Proving the ground-state spin of a seven-site cluster with 11 bonds as a hopping varies

The seven sites have one orbital each, and the 11 bonds are 1–2–3–4–5, 1–6, 1–7, 2–4, 2–5, 2–6, 2–7 and 3–5. The Hamiltonian is H = −t Σ hᵢⱼ + Σ εᵢnᵢ + U Σ nᵢ↑nᵢ↓, where hᵢⱼ = Σσ (c†ᵢσ cⱼσ + h.c.) hops along a bond. Here t = 1 and U = 8, so energies are in units of t. The site energy εᵢ is −2 on site 2, and 0 elsewhere.

Let H(λ) be this Hamiltonian with the hopping on 2–3, 2–4 and 2–5 multiplied by λ. E(S) is the finite model's lowest energy with six electrons and total spin S. Which spin is lowest at each point of 0.6 ≤ λ ≤ 1.2?

Lower bounds are rounded down, intervals where the spin is proved are rounded inwards, and those that contain a crossing outwards. Percentages come from the printed intervals.

Values on a grid prove nothing in between, but each E is a minimum of functions linear in λ, and so is concave. It therefore lies above the chord through any two lower bounds, between their points, and below the straight line ⟨H(λ)⟩ of any one trial state, whose slope is that state's hopping energy on the scaled bonds per unit λ. The lower bounds below come from verified Cholesky factorizations (the numbers of multiplets are 490 for S = 0 and 588 for S = 1; 0.3 s in all), and the lines from the lowest state at each point, rounded upwards.

λ | E(0) ≥ | line above E(0) | E(1) ≥ | line above E(1) | other spins ≥
0.6 | −6.2751 | −6.0045 − 0.4508λ | −5.9553 | −5.2979 − 1.0954λ | −5.1144
0.975 | −6.4917 | −5.8105 − 0.6985λ | −6.4869 | −4.809 − 1.7207λ | −5.4843
1 | −6.5093 | −5.7954 − 0.7138λ | −6.5304 | −4.7725 − 1.7577λ | −5.5164
1.2 | −6.8714 | −4.4536 − 2.0148λ | −6.9097 | −4.4765 − 2.0275λ | −5.8061

The lines above E(0) from λ = 0.6 and 0.975 meet at λ ≈ 0.7832, at a height of −6.3576. The nearest rival chord, under E(1), is at −6.2150 there and clears both ends too, so S = 0 on that whole interval. Between λ = 0.975 and 1, the chord under E(1) minus the line −5.8105 − 0.6985λ above E(0) goes from 0.0046375 to −0.0214, which gives S = 0 from 0.975 up to 0.97945. Between λ = 1 and 0.975, the chord under E(0) minus the line −4.7725 − 1.7577λ above E(1) goes from 0.0209 to −0.0054425, which gives S = 1 from 1 down to 0.981. The points were chosen one at a time, each near the middle of a long stretch that was still open. Using every interval's chords and the lines from its two ends, they decide this much:

point added | proved | share of the range left open
0.6 and 1.2 | S = 0 on (0.6, 0.88); S = 1 on (1.164, 1.2) | 47%
1 | S = 0 on (0.6, 0.97); S = 1 on (0.983, 1.2) | 2.2%
0.975 | S = 0 on (0.6, 0.97945); S = 1 on (0.97994, 1.2) | 0.082%

The singlet and the triplet cross somewhere in 0.97945 ≤ λ ≤ 0.97994. At λ = 0.975 their lines' slopes are −0.6985 and −1.7207, so raising λ favours the triplet.